Building the Kantorovich potential of seven electrons on 13 sites of a triangular lattice

A finite lattice model has seven electrons, at most one per site. Along two unit vectors at 60°, the sites are A (4,0), B (3,1), C (4,1), D (2,2), E (3,2), F (5,2), G (0,3), H (1,3), J (2,3), K (3,3), L (1,4), M (2,4), P (3,4):

       A
      B C
     D E   F
  G H J K
     L M P

The softened Coulomb pair energy 120/√(r² + 2) is rounded to w = 69, 54, 49, 40, 36, 32, 31, 25 at squared distances r² = 1, 3, 4, 7, 9, 12, 13, 21. The mean occupations are ρ = A 0.4, B 0.5, C 0.4, D 0.7, E 0.5, F 0.2, G 0.9, H 0.8, J 0.6, K 0.4, L 0.7, M 0.5, P 0.4. A plan is a mixture of configurations (lists of occupied sites) with these means, and V is the least mean repulsion of any plan. No quantum state with these occupations has less.

The pair energies are
   B  C  D  E  F  G  H  J  K  L  M  P
A 69 69 49 54 40 31 36 40 40 31 32 31
B    69 69 69 40 40 49 54 49 40 40 36
C       54 69 54 32 40 49 54 36 40 40
D          69 36 54 69 69 54 54 49 40
E             49 40 54 69 69 49 54 49
F                25 31 40 54 32 40 49
G                   69 49 36 54 40 31
H                      69 49 69 54 40
J                         69 69 69 54
K                            54 69 69
L                               69 49
M                                  69

Given any potential u on the sites, call a configuration's repulsion minus its sum of u its net energy. If c is the lowest of the 1716 net energies, averaging gives V ≥ c + Σ u_i ρ_i. Start from the Hartree potential Σ_{j≠i} w_ij ρ_j, rounded: u = A 278, B 336, C 318, D 363, E 371, F 262, G 277, H 351, J 385, K 358, L 336, M 342, P 297. The lowest is ADEFHLM, with c = 1020 − 278 − 363 − 371 − 262 − 351 − 336 − 342 = −1283, so V ≥ −1283 + 2327.7 = 1044.7.

If every lowest configuration has at most k electrons in a set S, but ρ(S) > k, raising u on S by δ gains δ(ρ(S) − k), until a fuller configuration ties. Each step scans many sets for an S with a large gain. It lists the configurations that are lowest, then one that ties with them soonest and its present net energy.
1. S = CDEGHJLP has ρ = 5 but gets 4 from ADEFHLM. ADEFHLP has 5 there, at 980 − 278 − 363 − 371 − 262 − 351 − 336 − 297 = −1278, so δ = 5. Now u = (278, 336, 323, 368, 376, 262, 282, 356, 390, 358, 341, 342, 302), c = −1303, V ≥ 1049.7.
2. S = DGH has ρ = 2.4 but gets at most 2 from ADEFHLM, ADEFHLP, BCEGJLP, BEFHJLP, CDEGJLP. CDEGHMP has 3 there, at 1056 − 323 − 368 − 376 − 282 − 356 − 342 − 302 = −1293, so δ = 10. Now u = (278, 336, 323, 378, 376, 262, 292, 366, 390, 358, 341, 342, 302), c = −1323, V ≥ 1053.7.
3. S = ABGHL has ρ = 3.3 but gets at most 3 from ADEFHLM, ADEFHLP, CDEGHMP, CDEGJLP. ABDHKLP has 4 there, at 1046 − 278 − 336 − 378 − 366 − 358 − 341 − 302 = −1313, so δ = 10. Now u = (288, 346, 323, 378, 376, 262, 302, 376, 390, 358, 351, 342, 302), c = −1353, V ≥ 1056.7.
4. S = DGHJKLM has ρ = 4.6 but gets at most 4 from ABDHKLP, ADEFHLM, ADEFHLP, BCGHKLP. ABGHJKM has 5 there, at 1053 − 288 − 346 − 302 − 376 − 390 − 358 − 342 = −1349, so δ = 4. Now u = (288, 346, 323, 382, 376, 262, 306, 380, 394, 362, 355, 346, 302), c = −1369, V ≥ 1059.1.
5. S = BCDEGJLM has ρ = 4.8 but gets at most 4 from ABDHKLP, ABGHJKM, ADEFHLM, ADEGHKM, ADFGHKM, ADFGJKL, ADFHJKL, BCGHKLP. ADEGJLP has 5 there, at 1035 − 288 − 382 − 376 − 306 − 394 − 355 − 302 = −1368, so δ = 1. Now u = (288, 347, 324, 383, 377, 262, 307, 380, 395, 362, 356, 347, 302), c = −1373, V ≥ 1059.9.
6. S = CDEGHJLM has ρ = 5.1 but gets at most 5 from ABGHJKM, ADEFHLM, ADEGHKM, ADEGJLP, ADFGJKL, BCGHJKM, BCGHJLP, BCGHKLP. CDEGHLP has 6 there, at 1061 − 324 − 383 − 377 − 307 − 380 − 356 − 302 = −1368, so δ = 5. Now u = (288, 347, 329, 388, 382, 262, 312, 385, 400, 362, 361, 352, 302), c = −1398, V ≥ 1060.4.
7. S = BDFGKL has ρ = 3.4 but gets 3 from ADEFHLM, ADEGHKM, ADEGJLP, BCGHJKM, BCGHJLP, CDEGHLP. BCDGJLP has 4 there, at 1042 − 347 − 329 − 388 − 312 − 400 − 361 − 302 = −1397, so δ = 1. Now u = (288, 348, 329, 389, 382, 263, 313, 385, 400, 363, 362, 352, 302), c = −1401, V ≥ 1060.8.
8. S = DGHJLM has ρ = 4.2 but gets 4 from ADEFHLM, ADEGHKM, ADEGJLP, BCDGJLP, BCGHJKL, BCGHJKM, BCGHJLP, CDEGHLP. ADFGHJM has 5 there, at 991 − 288 − 389 − 263 − 313 − 385 − 400 − 352 = −1399, so δ = 2. Now u = (288, 348, 329, 391, 382, 263, 315, 387, 402, 363, 364, 354, 302), c = −1409, V ≥ 1061.2.
9. S = BDEGHJLM has ρ = 5.2 but gets 5 from ADEFHLM, ADEGHKM, ADEGJLP, ADFGHJM, BCDGJLP, BCGHJKL, BCGHJKM, BCGHJLP, CDEGHLP, CDFGHJM. BEFGHJM has 6 there, at 1044 − 348 − 382 − 263 − 315 − 387 − 402 − 354 = −1407, so δ = 2. Now u = (288, 350, 329, 393, 384, 263, 317, 389, 404, 363, 366, 356, 302), c = −1419, V ≥ 1061.6.
10. S = DHJKLMP has ρ = 4.1 but gets at most 4 from ADEFHLM, ADEGHKM, ADEGJLP, ADFGHJM, BCDGJLP, BCGHJKL, BCGHJKM, BCGHJLP, BEFGHJM, CDEGHLP, CDFGHJM. BCDHKLM has 5 there, at 1130 − 350 − 329 − 393 − 389 − 363 − 366 − 356 = −1416, so δ = 3. Now u = (288, 350, 329, 396, 384, 263, 317, 392, 407, 366, 369, 359, 305), c = −1431, V ≥ 1061.9.
11. S = BDEGHJLM has ρ = 5.2 but gets 5 from ADEFHLM, ADEGHKM, ADEGJLP, ADFGHJM, BCDGJLP, BCDHKLM, BCGHJKL, BCGHJKM, BCGHJLP, CDEGHLP, CDFGHJM. BDFGHJM has 6 there, at 1055 − 350 − 396 − 263 − 317 − 392 − 407 − 359 = −1429, so δ = 2. Now u = (288, 352, 329, 398, 386, 263, 319, 394, 409, 366, 371, 361, 305), c = −1441, V ≥ 1062.3.

No set is short now, yet the lowest configurations still can't be mixed into ρ. Maximizing over all potentials at once, a linear program, gives u = (282, 347, 323, 395, 384, 263, 316, 394, 409, 369, 371, 361, 308), c = −1430 and V ≥ 1062.6. Its lowest configurations do yield a plan, which attains that bound:
probability | configuration | repulsion | sum of u
0.2 | ADEGHKM | 1071 | 2501
0.2 | ADEGJLP | 1035 | 2465
0.2 | BCGHJLP | 1038 | 2468
0.1 | BCGHJKL | 1099 | 2529
0.1 | BDEFHLM | 1085 | 2515
0.1 | BDFGHJM | 1055 | 2485
0.1 | CDGHKLM | 1099 | 2529
Hence V = 0.2·1071 + 0.2·1035 + 0.2·1038 + 0.1·1099 + 0.1·1085 + 0.1·1055 + 0.1·1099 = 1062.6, which is 101.26 below the mean field, Σ_{i<j} w_ij ρ_i ρ_j = 1163.86. Relative to that 101.26, the gap was 18% initially, 5.8% after step 3, 2.2% after step 6, 0.99% after step 9 and 0.30% after step 11.